Gap of a frustration-free condensate with 3 modes

N bosons with annihilators a, b, c have the Hamiltonian H/N, where H = B₁†B₁ + B₂†B₂ and
B₁ = a² − 4b²
B₂ = ac − 2c²
Bound the least nonzero level Δ as N → ∞.

All bounds are rounded outwards (lower ones down, upper ones up). The percentage width comes from the printed bounds.

H is a sum of positive terms hᵢⱼ, one for each pair of particles. On monomials in the creation operators it acts by differentiation, and is an integer matrix. Two particles: H = [[2,−8], [−8,32]] on a²,b²; H = [[1,−4], [−2,8]] on ac,c²; and H = 0 on any other pair. So a pair term has norm 34.

Upper bounds. A condensate φ on which every B vanishes has zero energy. Move one boson to an eigenvector of the weighted sum of ∇B∇Bᵀ/|φ|². That state is an eigenstate of H/N up to an error of order 1/√N, so each nonzero eigenvalue x is at least Δ. For example, by amplitudes a:b:c,
2:1:0 has [[16,−32,0], [−32,64,0], [0,0,4]]/5, x(5x − 4)(x − 16) = 0, so Δ ≤ 4/5.
2:1:1 has [[17,−32,−2], [−32,64,0], [−2,0,4]]/6, x(6x² − 85x + 64) = 0, so Δ ≤ (85 − √5689)/12 ≤ 0.7979.

Lower bounds. H² sums products of pair terms that coincide (≥ 0), share one particle (T) or are disjoint (R ≥ 0). If T + tR ≥ κH for n particles and some fixed t, averaging over the n-subsets of N particles gives T + tR(n − 3)/(N − 3) ≥ κH(N − 2)/(n − 2). For large N the left side is at most H², so Δ ≥ κ/(n − 2). For n = 3, κ is the least generalized eigenvalue away from the zero mode. On the classes of connected states on which H acts:
a³,ab²: H = [[6,−8], [−24,32]], T = [[24,−32], [−96,128]], κ = 4
a²b,b³: H = [[2,−24], [−8,96]], T = [[128,−1536], [−512,6144]], κ = 64
a²c,ac²,b²c,c³: H = [[4,−4,−8,0], [−4,10,0,−12], [−8,0,32,0], [0,−4,0,24]], T = [[10,−20,−16,48], [−20,74,32,−300], [−16,32,0,0], [16,−100,0,408]], κ³ − 18κ² − 3κ + 68 = 0, κ = −1.924
abc,bc²: H = [[1,−4], [−2,8]], T = [[0,0], [0,0]], κ = 0
That proves nothing.
For n = 4, t = 1, κ is the least generalized eigenvalue away from the zero mode. On the classes of connected states on which H acts:
a⁴,a²b²,b⁴: H = [[12,−8,0], [−48,34,−48], [0,−8,192]], T + R = [[120,−96,384], [−576,768,−9216], [384,−1536,30720]], κ² − 170κ + 1536 = 0, κ = 85 − √5689
a³b,ab³: H = [[6,−24], [−24,96]], T + R = [[408,−1632], [−1632,6528]], κ = 68
a³c,a²c²,ab²c,ac³,b²c²,c⁴: H = [[9,−4,−8,0,0,0], [−6,14,0,−12,−8,0], [−24,0,33,0,−4,0], [0,−8,0,27,0,−24], [0,−8,−2,0,40,0], [0,0,0,−6,0,48]], T + R = [[66,−56,−64,48,64,0], [−84,204,64,−384,−160,288], [−192,128,192,0,−256,0], [48,−256,0,726,64,−1584], [96,−160,−128,96,512,0], [0,48,0,−396,0,2016]], 43κ⁵ − 3493κ⁴ + 85896κ³ − 735844κ² + 1218336κ + 3483648 = 0, κ = −1.422
a²bc,abc²,b³c,bc³: H = [[4,−4,−24,0], [−4,10,0,−12], [−8,0,96,0], [0,−4,0,24]], T + R = [[138,−20,−1584,48], [−20,74,96,−300], [−528,32,6144,0], [16,−100,0,408]], κ³ − 82κ² + 1149κ + 4 = 0, κ = −0.003480
That proves nothing.

Lower bounds on Δ as n grows. Knabe's version uses only the n-particle gap ε and the pair term's norm, and the other columns are κ/(n − 2):
n | largest matrix | gap ε of H ≥ | Knabe (ε − 34)/(n − 2) | t = 0 | t = 1 | t = 100 | seconds
3 | 4 | 8.904 | none | fails (≈ −1.9) | fails (≈ −1.9) | fails (≈ −1.9) | 0.01
4 | 6 | 8.863 | none | fails (≈ −0.84) | fails (≈ −0.71) | fails (≈ −0.66) | 0.01
5 | 9 | 8.879 | none | fails (≈ −0.44) | fails (≈ −0.34) | fails (≈ −0.14) | 0.02
7 | 16 | 9.037 | none | fails (≈ −0.17) | fails (≈ −0.077) | 0.112 | 0.02
10 | 30 | 9.442 | none | fails (≈ −0.043) | 0.0348 | 0.236 | 0.04
15 | 64 | 10.38 | none | 0.00711 | 0.101 | 0.397 | 0.07
25 | 169 | 13.27 | none | 0.0242 | 0.184 | 0.606 | 0.3

So 0.606 ≤ Δ ≤ 0.7979, a width of 24% of the upper bound. A worst state (uncertified) at n = 25, t = 100 has mean composition 71:18:11%, against 67:17:17% (100% in all before rounding) for the best condensate above.